A local average in the lattice gas with at most two particles to a bond on the hyperhoneycomb lattice

The infinite hyperhoneycomb lattice has sites A, B, C and D in each cell (x,y,z). The bonds are A–B, A–B(0,−1,0), A–D(0,0,−1), B–C, C–D, C–D(−1,0,0) and their translates, where a bare letter means cell 0. Each site holds n = 0 to 2 particles, and cᵢⱼ is 1 if nᵢ + nⱼ > 2 and otherwise 0. The Boltzmann weight has a factor (1 − cᵢⱼ) for each bond and 4^nᵢ for each site. Bound ⟨nᵢ⟩ on site C, averaged over the lattice's symmetries, in any periodic Gibbs state.

Bounds are rounded outwards (lower ones down, upper ones up), and the gaps between them come from the printed numbers.

Averaging over lattice symmetries keeps a state Gibbs. In a Gibbs state any finite set of free sites has Boltzmann probabilities given its boundary (the Dobrushin–Lanford–Ruelle equations), but the boundary's distribution is unknown. So any quantity's average lies between its least and greatest conditional mean, and terms that average to zero by symmetry may be added to it first. The tables give these conditional means, with one boundary state for each distinct row of means, and in each ⟨X⟩ is the wanted average. Boundary states that break an exclusion, or leave the free sites no allowed state, cannot occur and are left out.

Let site 0 = A be free, with the boundary 1 = B, 2 = B(0,−1,0), 3 = D(0,0,−1). Take X = n₀, Y = (n₁ + n₂ + n₃)/3, V = n₀² and W = (n₁² + n₂² + n₃²)/3. By symmetry ⟨X⟩ = ⟨Y⟩ and ⟨V⟩ = ⟨W⟩.
boundary | odds 0:1:2 | X | Y | V | W | X + (7/9)(X − Y) − (7/9)(V − W) | X − (2/3)(X − Y) + (2/19)(V − W)
000 | 1:4:16 | 12/7 | 0 | 68/21 | 0 | 0.529 | 52/57
001 | 1:4:0 | 4/5 | 1/3 | 4/5 | 1/3 | 0.800 | 0.538
002 | 1:0:0 | 0 | 2/3 | 0 | 4/3 | 14/27 | 0.304
011 | 1:4:0 | 4/5 | 2/3 | 4/5 | 2/3 | 0.800 | 0.725
012 | 1:0:0 | 0 | 1 | 0 | 5/3 | 14/27 | 0.491
022 | 1:0:0 | 0 | 4/3 | 0 | 8/3 | 1.037 | 0.608
111 | 1:4:0 | 4/5 | 1 | 4/5 | 1 | 0.800 | 52/57
112 | 1:0:0 | 0 | 4/3 | 0 | 2 | 14/27 | 0.678
122 | 1:0:0 | 0 | 5/3 | 0 | 3 | 1.037 | 0.795
222 | 1:0:0 | 0 | 2 | 0 | 4 | 1.556 | 52/57
X + (7/9)(X − Y) − (7/9)(V − W) is least at 002, 012 and 112, so ⟨X⟩ ≥ 14/27. X − (2/3)(X − Y) + (2/19)(V − W) is greatest at 000, 111 and 222, so ⟨X⟩ ≤ 52/57.

Let sites 0 = D(0,0,−1) and 1 = A be free, with the boundary 2 = C(0,0,−1), 3 = C(1,0,−1), 4 = B, 5 = B(0,−1,0). Take X = (n₀ + n₁)/2, Y = (n₀² + n₁²)/2, V = (n₂² + n₃² + n₄² + n₅²)/4 and W = (n₂ + n₃ + n₄ + n₅)/4. By symmetry ⟨Y⟩ = ⟨V⟩ and ⟨X⟩ = ⟨W⟩.
boundary | odds 00:01:02:10:11:20 | X | Y | V | W | X − (24/25)(Y − V) + (47/39)(X − W) | X + (1/19)(Y − V) − (2/13)(X − W)
0000 | 1:4:16:4:16:16 | 52/57 | 28/19 | 0 | 0 | 0.597 | 0.849
0001 | 1:4:0:4:16:16 | 36/41 | 52/41 | 1/4 | 1/4 | 0.657 | 0.835
0002 | 1:0:0:4:0:16 | 6/7 | 34/21 | 1 | 1/2 | 0.693 | 0.835
0011 | 1:4:0:4:16:16 | 36/41 | 52/41 | 1/2 | 1/2 | 0.596 | 425/494
0012 | 1:0:0:4:0:16 | 6/7 | 34/21 | 5/4 | 3/4 | 0.632 | 0.860
0022 | 1:0:0:4:0:16 | 6/7 | 34/21 | 2 | 1 | 1.051 | 0.859
0101 | 1:4:0:4:16:0 | 4/5 | 4/5 | 1/2 | 1/2 | 0.874 | 0.770
0102 | 1:0:0:4:0:0 | 2/5 | 2/5 | 5/4 | 3/4 | 0.794 | 0.409
0111 | 1:4:0:4:16:0 | 4/5 | 4/5 | 3/4 | 3/4 | 0.812 | 0.795
0112 | 1:0:0:4:0:0 | 2/5 | 2/5 | 3/2 | 1 | 0.733 | 0.434
0122 | 1:0:0:4:0:0 | 2/5 | 2/5 | 9/4 | 5/4 | 1.152 | 0.433
0202 | 1:0:0:0:0:0 | 0 | 0 | 2 | 1 | 0.715 | 0.049
0212 | 1:0:0:0:0:0 | 0 | 0 | 9/4 | 5/4 | 0.654 | 0.074
0222 | 1:0:0:0:0:0 | 0 | 0 | 3 | 3/2 | 1.072 | 0.073
1111 | 1:4:0:4:16:0 | 4/5 | 4/5 | 1 | 1 | 0.751 | 0.820
1112 | 1:0:0:4:0:0 | 2/5 | 2/5 | 7/4 | 5/4 | 0.672 | 0.460
1122 | 1:0:0:4:0:0 | 2/5 | 2/5 | 5/2 | 3/2 | 1.090 | 0.459
1212 | 1:0:0:0:0:0 | 0 | 0 | 5/2 | 3/2 | 77/130 | 0.099
1222 | 1:0:0:0:0:0 | 0 | 0 | 13/4 | 7/4 | 1.011 | 0.098
2222 | 1:0:0:0:0:0 | 0 | 0 | 4 | 2 | 1.430 | 0.097
X − (24/25)(Y − V) + (47/39)(X − W) is least at 1212, so ⟨X⟩ ≥ 77/130. X + (1/19)(Y − V) − (2/13)(X − W) is greatest at 0011, so ⟨X⟩ ≤ 425/494.

Using every such identity gives a linear program for the boundary states' probabilities. Each row below adds one set of free sites, which replaces any that it contains. Gaps are relative to |⟨nᵢ⟩|, which is 0.759 at the Monte Carlo estimate.
region added | unknowns | ⟨nᵢ⟩ ≥ | ⟨nᵢ⟩ ≤ | gap | time
each single site | 18 | 0.521 | 0.913 | 52% | 0.01 s
D(0,0,−1), A | 21 | 0.595 | 0.860 | 35% | <0.01 s
B(0,−1,0), A | 66 | 0.720 | 0.835 | 15% | 0.01 s
A, B, A(0,1,0) | 156 | 0.722 | 0.835 | 15% | 0.03 s
B(0,−1,0), C(0,−1,0), A | 297 | 0.728 | 0.835 | 14% | 0.1 s
A, B, C, A(0,1,0) | 270 | 0.743 | 0.835 | 12% | 0.1 s
D(0,0,−1), D(0,1,−1), A, B, A(0,1,0) | 918 | 0.747 | 0.818 | 9.4% | 2 s

In row 5, the range is [0.000, 1.715] from one region and its own symmetries alone, [0.656, 0.856] with identities between single sites and [0.728, 0.835] with those between pairs. The largest shifts, in total variation, that each neighbour alone can cause in a site's distribution sum to as much as 3×20/21 ≈ 2.86, so Dobrushin's criterion does not apply. With the weight 4^(nᵢ) changed to w^(nᵢ), row 5 gives [0.604, 0.663] at w = 5/3, [0.673, 0.752] at w = 5/2, [0.757, 0.887] at w = 6 and [0.774, 0.933] at w = 10.